Four estimates tested against bounds for two electrons on a graph of five sites and five bonds

The bonds ⟨ij⟩ are 1–2, 1–3, 2–3, 3–4, 4–5. An up and a down electron hop with amplitude −t, and have energy U on the same site and V on bonded sites. On which side of the lowest eigenvalue E₀ do the usual estimates from three moments of a state φ fall?
  (a) t = 1; U = −2; V = −1; φ is built from a configuration of lowest energy
  (b) t = 1; U = 6; V = −1; φ is built from a configuration of lowest energy

Bounds are rounded outwards (lower ones down, upper ones up), while estimates and Ritz values are rounded to the nearest. Percentages come from the rounded numbers as printed.

(a) Let ψ depend on the particles' sites, in the order named. No off-diagonal element is positive, so by Perron–Frobenius some ground state is nonnegative and has every symmetry. Up to the site permutation (1 2), and exchanging the electrons, the amplitudes (with their weights) are ψ₁ on [1,1] (2), ψ₂ on [1,2] (2), ψ₃ on [1,3] (4), ψ₄ on [1,4] (4), ψ₅ on [1,5] (4), ψ₆ on [3,3] (1), ψ₇ on [3,4] (2), ψ₈ on [3,5] (2), ψ₉ on [4,4] (1), ψ₁₀ on [4,5] (2), ψ₁₁ on [5,5] (1). The weight w counts the configurations that share an amplitude. H is symmetric for the squared norm Σ wψ², and ⟨H⟩ = Σ wψ(Hψ)/Σ wψ². On the amplitudes, H acts as
  (Hψ)₁ = −2ψ₁ − 2ψ₂ − 2ψ₃
  (Hψ)₂ = −2ψ₁ − ψ₂ − 2ψ₃
  (Hψ)₃ = −ψ₁ − ψ₂ − 2ψ₃ − ψ₄ − ψ₆
  (Hψ)₄ = −ψ₃ − ψ₄ − ψ₅ − ψ₇
  (Hψ)₅ = −ψ₄ − ψ₅ − ψ₈
  (Hψ)₆ = −4ψ₃ − 2ψ₆ − 2ψ₇
  (Hψ)₇ = −2ψ₄ − ψ₆ − ψ₇ − ψ₈ − ψ₉
  (Hψ)₈ = −2ψ₅ − ψ₇ − ψ₁₀
  (Hψ)₉ = −2ψ₇ − 2ψ₉ − 2ψ₁₀
  (Hψ)₁₀ = −ψ₈ − ψ₉ − ψ₁₀ − ψ₁₁
  (Hψ)₁₁ = −2ψ₁₀ − 2ψ₁₁

φ = (1, 0, 0, 0, 0, 0, 0, 0, 0, 0, 0) has Hφ = (−2, −2, −1, 0, 0, 0, 0, 0, 0, 0, 0) and H²φ = (10, 8, 6, 1, 0, 4, 0, 0, 0, 0, 0). Its means of H, H² and H³ are −4/2, 20/2, −96/2, so its energy is η = −2, with variance σ² = 6 and third central moment κ = −4. In the span of φ and Hφ, the Ritz values are η + y ± √(y² + σ²) with y = κ/(2σ²), here −7/3 ± √(1/9 + 6) ≈ −4.805, 0.139, and φ's squared overlap with the lower state is p = [1 + y/√(y² + σ²)]/2 ≈ 0.433.

For any positive ψ, the lowest level is a weighted average of the entry-by-entry ratios Hψ/ψ, as the overlap of ψ with that nonnegative ground state shows. So the least ratio is a lower bound (Barta), while ⟨H⟩ is an upper bound. ψ = (33, 28, 32, 12, 4, 45, 19, 6, 14, 5, 3) gives Hψ = (−186, −158, −182, −67, −22, −256, −108, −32, −76, −28, −16), with ratios of about −5.64, −5.64, −5.69, −5.58, −5.5, −5.69, −5.68, −5.33, −5.43, −5.6, −5.33. The least gives E₀ ≥ −256/45 ≥ −5.6889, and ⟨H⟩ = (−12276 − 8848 − 23296 − 3216 − 352 − 11520 − 4104 − 384 − 1064 − 280 − 48)/(2178 + 1568 + 4096 + 576 + 64 + 2025 + 722 + 72 + 196 + 50 + 9) = −5449/963 ≤ −5.6583.

Hence −5.6889 ≤ E₀ ≤ −5.6583, a gap of 0.84% of the trial energy's depth below the best unsymmetrized configuration (at −2). Numerically (uncertified) E₀ ≈ −5.6593, so the lower bound has 97% of the slack.

Set against that enclosure, the estimates from φ (with the Ritz values and p unrounded) are
  Weinstein, η − σ: −4.449, above E₀
  Temple, η − σ²/(β − η) with the upper Ritz value for β: −4.805, above E₀
  Davidson, which multiplies the lower Ritz value's gain on η by 2 − p: −6.397, below E₀
  connected moments, η − σ⁴/κ: 7.000, above E₀
Temple's formula has returned the lower Ritz value, an upper bound: it needs a β that is at most the second level. Weinstein's interval η ± σ always holds some level, but here not the lowest.

(b) Now
  (Hψ)₁ = 6ψ₁ − 2ψ₂ − 2ψ₃
  (Hψ)₂ = −2ψ₁ − ψ₂ − 2ψ₃
  (Hψ)₃ = −ψ₁ − ψ₂ − 2ψ₃ − ψ₄ − ψ₆
  (Hψ)₄ = −ψ₃ − ψ₄ − ψ₅ − ψ₇
  (Hψ)₅ = −ψ₄ − ψ₅ − ψ₈
  (Hψ)₆ = −4ψ₃ + 6ψ₆ − 2ψ₇
  (Hψ)₇ = −2ψ₄ − ψ₆ − ψ₇ − ψ₈ − ψ₉
  (Hψ)₈ = −2ψ₅ − ψ₇ − ψ₁₀
  (Hψ)₉ = −2ψ₇ + 6ψ₉ − 2ψ₁₀
  (Hψ)₁₀ = −ψ₈ − ψ₉ − ψ₁₀ − ψ₁₁
  (Hψ)₁₁ = −2ψ₁₀ + 6ψ₁₁

φ = (0, 1, 0, 0, 0, 0, 0, 0, 0, 0, 0) has Hφ = (−2, −1, −1, 0, 0, 0, 0, 0, 0, 0, 0) and H²φ = (−8, 7, 5, 1, 0, 4, 0, 0, 0, 0, 0). Its means of H, H² and H³ are −2/2, 14/2, −2/2, so η = −1, with σ² = 6 and κ = 18. The Ritz values are 1/2 ± √(9/4 + 6) ≈ −2.372, 3.372, and p ≈ 0.761.

ψ = (16, 37, 45, 27, 13, 24, 31, 16, 8, 8, 2) gives Hψ = (−68, −159, −194, −116, −56, −98, −133, −65, −30, −34, −4), with ratios of about −4.25, −4.30, −4.31, −4.30, −4.31, −4.08, −4.29, −4.06, −3.75, −4.25, −2. The least gives E₀ ≥ −194/45 ≥ −4.3112, and ⟨H⟩ = (−2176 − 11766 − 34920 − 12528 − 2912 − 2352 − 8246 − 2080 − 240 − 544 − 8)/(512 + 2738 + 8100 + 2916 + 676 + 576 + 1922 + 512 + 64 + 128 + 4) ≤ −4.2854.

Hence −4.3112 ≤ E₀ ≤ −4.2854, a gap of 0.79% of the trial energy's depth below the best unsymmetrized configuration (at −1). Numerically E₀ ≈ −4.2866, so the lower bound has 95% of the slack.

Set against that enclosure, the estimates from φ (with the Ritz values and p unrounded) are
  Weinstein: −3.449, above E₀
  Temple: −2.372, above E₀
  Davidson: −2.700, above E₀
  connected moments: −3.000, above E₀